Thermal correlation of the spin-½ Heisenberg antiferromagnet on the dual bow-tie lattice with two types of bond at T = 16

The infinite dual bow-tie lattice has sites A, B and C in each cell (x,y). With a bare letter meaning cell 0, the bonds of type 1 are the translates of A–B, A–B(1,0), B–C and B–C(−1,0); those of type 2 are the translates of A–C(0,−1). Each site has Pauli matrices σ = (X, Y, Z), and H is the sum of σᵢ·σⱼ over bonds of type 1 and 2 σᵢ·σⱼ over bonds of type 2. Bound ⟨Z₁Z₂⟩, where spin 1 is on A and spin 2 is on C(0,−1), in any equilibrium state at temperature T = 16 that has all of H's symmetries.

Bounds are rounded outwards (lower ones down, upper ones up), unless marked "about". Gaps come from the printed numbers.

In equilibrium no local operator a can lower the free energy, which gives the energy–entropy balance ⟨a†[H,a]⟩/T ≥ ⟨a†a⟩ ln(⟨a†a⟩/⟨aa†⟩). The right side is convex, and so at least its tangent (1 + t)⟨a†a⟩ − c⟨aa†⟩ whenever c ≥ eᵗ.

Number the nearby sites 3 = B, 4 = B(1,0), 5 = B(0,−1), 6 = B(1,−1). Then [H, Z₁] = −2iY₁X₃ + 2iX₁Y₃ − 2iY₁X₄ + 2iX₁Y₄ − 4iY₁X₂ + 4iX₁Y₂, and so on. Symmetry, with complex conjugation, reduces the averages needed below to m₁ = ⟨Z₁Z₂⟩, m₂ = ⟨Z₁Z₃⟩ and m₃ = ⟨Z₂Z₃⟩. Each inequality is scaled to whole numbers.

For a lower bound:
a = X₂ − X₁ − iY₁Z₂ + iZ₁Y₂ has ⟨a†a⟩ = 4 − 12m₁, ⟨aa†⟩ = 4 + 4m₁ and ⟨a†[H,a]⟩ = 32 − 96m₁ − 48m₂ + 48m₃, and with t = 1, c = 11/4 gives 5 + 29m₁ − 3m₂ + 3m₃ ≥ 0.
The positive operator (1 − X₂X₃)(1 + X₁X₃) gives 1 − m₁ + m₂ − m₃ ≥ 0.
Added with weights 1, 3, these make 8 + 26m₁ ≥ 0. So m₁ ≥ −4/13, about −0.308.

For an upper bound:
a = X₂ − X₁ + iY₁Z₂ − iZ₁Y₂ has ⟨a†a⟩ = 4 + 4m₁, ⟨aa†⟩ = 4 − 12m₁ and ⟨a†[H,a]⟩ = −32 − 32m₁ − 48m₂ − 16m₃, and with t = 1/4, c = 9/7 gives −13 − 157m₁ − 21m₂ − 7m₃ ≥ 0.
The positive operator (1 + X₂X₃)(1 + X₁X₃) gives 1 + m₁ + m₂ + m₃ ≥ 0.
Added with weights 1, 6, these make −7 − 151m₁ − 15m₂ − m₃ ≥ 0. As no m exceeds 1 in size, m₁ ≤ 9/151, about 0.060.

Imposing this for every a on k connected sites, at 12 equally spaced t up to ±0.55, with stationarity and positive density matrices on k + 1 sites, is a semidefinite program. Gaps are relative to the size of a 14-site cluster's uncertified −0.14.
k | shapes of k sites | unknown averages | m₁ ≥ | m₁ ≤ | gap | time
1 | 2 | 2 | −1.000 | 0.334 | 953% | 0.1 s
2 | 2 | 7 | −0.216 | −0.097 | 85% | 0.2 s
3 | 5 | 51 | −0.158 | −0.116 | 30% | 2 s

At k = 3, the range is [−1.000, 0.334] without the balance inequalities, [−0.306, −0.112] with only the negative t, [−0.158, −0.094] with only the positive t, and [−0.161, −0.116] with four t up to ±0.45. Leaving out stationarity changes neither end by as much as 0.001. At other temperatures, with the t spaced to suit, it is [−0.034, −0.031] at T = 64, [−0.071, −0.061] at T = 32, [−0.381, −0.172] at T = 8 and [−0.720, −0.146] at T = 4.